Five strictly correlated electrons in a row of two Gaussian dots

On a continuous line, the density ρ is a sum of normalized peaks, with weights 2 for exp(−x²) and 3 for exp(−2(x − 3)²). Pairs at distance d repel with w = exp(−d/4). V is the least mean repulsion of any plan, a joint distribution of the five positions with density ρ.

Bounds on the repulsion are rounded outwards (lower ones down, upper ones up), but the terms of a sum to the nearest. Gaps come from the printed numbers.

Let N(x) be the mean number to the left of x. For falling, convex w, Seidl's plan is optimal (Colombo, De Pascale and Di Marino): draw t uniformly from (0, 1), and put the electrons where N(x) = t, t + 1, t + 2, t + 3 and t + 4. It keeps the count in every interval as steady as whole numbers allow. Here the electrons' territories meet at x = 0.00, 1.72, 2.78 and 3.22.

To bound its energy, cut t into K equal slices. Since w is convex, a pair's mean repulsion in a slice is at least w at its mean distance (Jensen), and at most the chord of w there, drawn across all distances that the positions' ranges allow (w at the least, if they are unbounded). For K = 5, with the chords from unrounded positions:
t | ranges of the positions | mean positions | repulsion ≥ | ≤
0 to 0.2 | −∞ to −0.91, 0.00 to 0.18, 1.72 to 2.25, 2.78 to 2.87, 3.22 to 3.31 | −1.241, 0.089, 2.059, 2.829, 3.263 | 0.7171 + 0.4382 + 0.3615 + 0.3243 + 0.6111 + 0.5041 + 0.4523 + 0.8249 + 0.7401 + 0.8972 ≥ 5.870 | 6.109
0.2 to 0.4 | −0.91 to −0.60, 0.18 to 0.37, 2.25 to 2.45, 2.87 to 2.96, 3.31 to 3.42 | −0.7387, 0.2733, 2.3562, 2.9160, 3.3647 | 0.7765 + 0.4613 + 0.4010 + 0.3585 + 0.5941 + 0.5165 + 0.4617 + 0.8694 + 0.7771 + 0.8939 ≥ 6.110 | 6.117
0.4 to 0.6 | −0.60 to −0.37, 0.37 to 0.60, 2.45 to 2.58, 2.96 to 3.04, 3.42 to 3.56 | −0.479, 0.479, 2.515, 3.000, 3.485 | 0.78702 + 0.47308 + 0.41906 + 0.37121 + 0.60110 + 0.53246 + 0.47166 + 0.88581 + 0.78466 + 0.88581 ≥ 6.211 | 6.217
0.6 to 0.8 | −0.37 to −0.18, 0.60 to 0.91, 2.58 to 2.69, 3.04 to 3.13, 3.56 to 3.75 | −0.273, 0.739, 2.635, 3.084, 3.645 | 0.7765 + 0.4834 + 0.4320 + 0.3755 + 0.6225 + 0.5564 + 0.4836 + 0.8938 + 0.7769 + 0.8691 ≥ 6.269 | 6.277
0.8 to 1 | −0.18 to 0.00, 0.91 to 1.72, 2.69 to 2.78, 3.13 to 3.22, 3.75 to ∞ | −0.089, 1.211, 2.737, 3.171, 3.970 | 0.72253 + 0.49337 + 0.44264 + 0.36249 + 0.68284 + 0.61263 + 0.50170 + 0.89718 + 0.73473 + 0.81894 ≥ 6.269 | 6.519

Averaging over the slices, with the last upper bound standing for V in gap/V:
K | V ≥ | V ≤ | gap/V | time
1 | 6.14 | 7.29 | 19% | 0.01 s
2 | 6.14 | 6.55 | 6.7% | 0.01 s
5 | 6.1458 | 6.2478 | 1.7% | 0.03 s
20 | 6.1477 | 6.1623 | 0.24% | 0.09 s
100 | 6.14801 | 6.14991 | 0.031% | 0.5 s
500 | 6.148047 | 6.148340 | 0.0048% | 2 s

The dual certificate is the Kantorovich potential u, whose slope at x is the leftward force from the other electrons when one is at x. With u(−∞) = 0, uncertified and from unrounded positions:
x | ρ | N(x) | the others | u′ | u
−1.5 | 0.12 | 0.034 | 0.0, 1.9, 2.8, 3.2 | 0.44 | 1.78
−1 | 0.42 | 0.157 | 0.1, 2.2, 2.9, 3.3 | 0.48 | 2.01
−0.5 | 0.88 | 0.480 | 0.5, 2.5, 3.0, 3.5 | 0.51 | 2.26
0.5 | 0.88 | 1.521 | −0.5, 2.5, 3.0, 3.5 | 0.21 | 2.62
1 | 0.42 | 1.843 | −0.1, 2.7, 3.1, 3.8 | 0.25 | 2.73
1.5 | 0.15 | 1.970 | 0.0, 2.8, 3.2, 4.2 | 0.30 | 2.87
2 | 0.34 | 2.064 | −1.3, 0.1, 2.8, 3.2 | 0.12 | 2.97
2.5 | 1.5 | 2.476 | −0.5, 0.5, 3.0, 3.5 | 0.15 | 3.04
3 | 2.4 | 3.500 | −0.5, 0.5, 2.5, 3.5 | −0.24 | 3.03
3.5 | 1.5 | 4.524 | −0.5, 0.5, 2.5, 3.0 | −0.63 | 2.80
4 | 0.32 | 4.932 | −0.1, 1.3, 2.8, 3.2 | −0.60 | 2.49

Moving the peaks, with their shapes fixed (K = 200):
centres | V ≥ | V ≤
0, 1.5 | 7.39734 | 7.39830
0, 2.25 | 6.73395 | 6.73484
0, 4.5 | 5.2470 | 5.2481
0, 6 | 4.6267 | 4.6283